A moment hierarchy for spins 5/2 on a ring of 24

All 24 sites have spin s = 5/2. H = Σ J Sᵢ·Sⱼ over 24 bonds:
J = 1 on the path 1–2–…–24, 1–24
It has 4.7×10¹⁸ states and 48 site symmetries. Enclose its ground-state energy E₀.

Bounds are rounded outwards (lower ones down, upper ones up). Gaps and percentages come from the printed bounds.

Luttinger–Tisza. The matrix J has det(x − J) = x²(x + 2)(x + 1)²(x − 1)²(x − 2)(x² − 3)²(x² − 2)²(x⁴ − 4x² + 1)². Its lowest eigenvalue is −2, so J + μ ⪰ 0 for μ = 2. Then H + ½Σ μSᵢ² is a sum of squares, and E₀ ≥ −½Σ μ s(s+1) = −½(24×2×8.75) ≥ −210.00. With s² instead, unentangled states have ⟨H⟩ ≥ −150.00.

Or split H into solvable pieces and their symmetry images, and add up the minima. S(A) sums the spins on the sites A:
  0.5 S₁·S(2,24) ≥ −0.5×(5/2)×(5 + 1) = −7.5 [24 images]
Pairs in several pieces get their full J: 2×0.5 = 1 on 1–2 (and pairs equivalent by symmetry). So E₀ ≥ −24×7.5 = −180. Luttinger–Tisza's optimum would make 0.5 S₁·S(2,24) ≈ −8.8, below its minimum.

Matrix-product states of spin 0 keeping 10, 30, 100 and 300 multiplets (42 s) certify E₀ ≤ −172.04, −172.74, −172.79 and −172.79. From below, minimize ⟨H⟩ over moments that obey ⟨O†O⟩ ≥ 0 for O in a growing span of operators, and two commutator conditions that any ground state meets. Quadratics are Sᵢ·Sⱼ, Sᵢ×Sⱼ and the symmetric traceless tensors SᵢᵃSⱼᵇ (also with i = j). Gaps are relative to the best trial energy, −172.79:
  the identity and the 24 spins, which is Luttinger–Tisza with the best μ (12 moments, <0.1 s): E₀ ≥ −210.00, gap 22%
  + quadratics on the 24 bonds (69 moments, 0.1 s): E₀ ≥ −174.52, gap 1.0%
  + quadratics on 48 pairs within distance 2 (142 moments, 0.2 s): E₀ ≥ −174.22, gap 0.83%
  + quadratics on all 276 pairs (918 moments, 6 s): E₀ ≥ −173.47, gap 0.39%
  + ⟨[H, Sᵢ·Sⱼ×Sₖ]⟩ = 0 (918 moments, 4 s): E₀ ≥ −173.40, gap 0.35%
  + ⟨[O†, [H, O]]⟩ ≥ 0 (918 moments, 9 s): E₀ ≥ −173.25, gap 0.27%
  + Sᵢ(Sⱼ·Sₖ) and Sᵢ·Sⱼ×Sₖ on connected sites (1131 moments, 9 s): E₀ ≥ −172.93, gap 0.081%
So −7.206 ≤ E₀/24 ≤ −7.199. Entanglement gains at least −150 + 172.79 = 22.79, and the enclosure's width, 0.14, is 0.61% of that.

The quadratics gain 36.53 in reaching −173.47. That bound falls to −175.53 (6% of the gain lost) without Sᵢ·Sⱼ, falls to −197.75 (66% of the gain lost) without Sᵢ×Sⱼ and barely changes without the tensors.

Uncertified mean ⟨Sᵢ·Sⱼ⟩ in the last relaxation (trial state in brackets), for 240 of the 276 pairs:
  distance 1: −7.21 (−7.20) on 24 pairs like 1–2
  distance 2: 5.59 (5.61) on 24 pairs like 1–3
  distance 3: −5.11 (−5.14) on 24 pairs like 1–4
  distance 4: 4.65 (4.69) on 24 pairs like 1–5
  distance 5: −4.40 (−4.46) on 24 pairs like 1–6
  distance 6: 4.16 (4.23) on 24 pairs like 1–7
  distance 7: −4.01 (−4.09) on 24 pairs like 1–8
  distance 8: 3.88 (3.97) on 24 pairs like 1–9
  distance 9: −3.80 (−3.89) on 24 pairs like 1–10
  distance 10: 3.73 (3.83) on 24 pairs like 1–11
The pieces' gap of 4.2% arises as the trial state's unrounded correlations give 0.5 S₁·S(2,24) ≈ −7.20 against −7.5.

With ⟨H⟩ at most the trial energy, quadratics and commutators certify that in any ground state ⟨Sᵢ·Sⱼ⟩, averaged over the 24 pairs like 1–3, is in [5.43, 5.7], out of [−8.75, 6.25]. Likewise S(S+1) ≤ 5.5, so the total spin is at most 1. As no loop is frustrated, Lieb–Mattis does better, and gives exactly 0.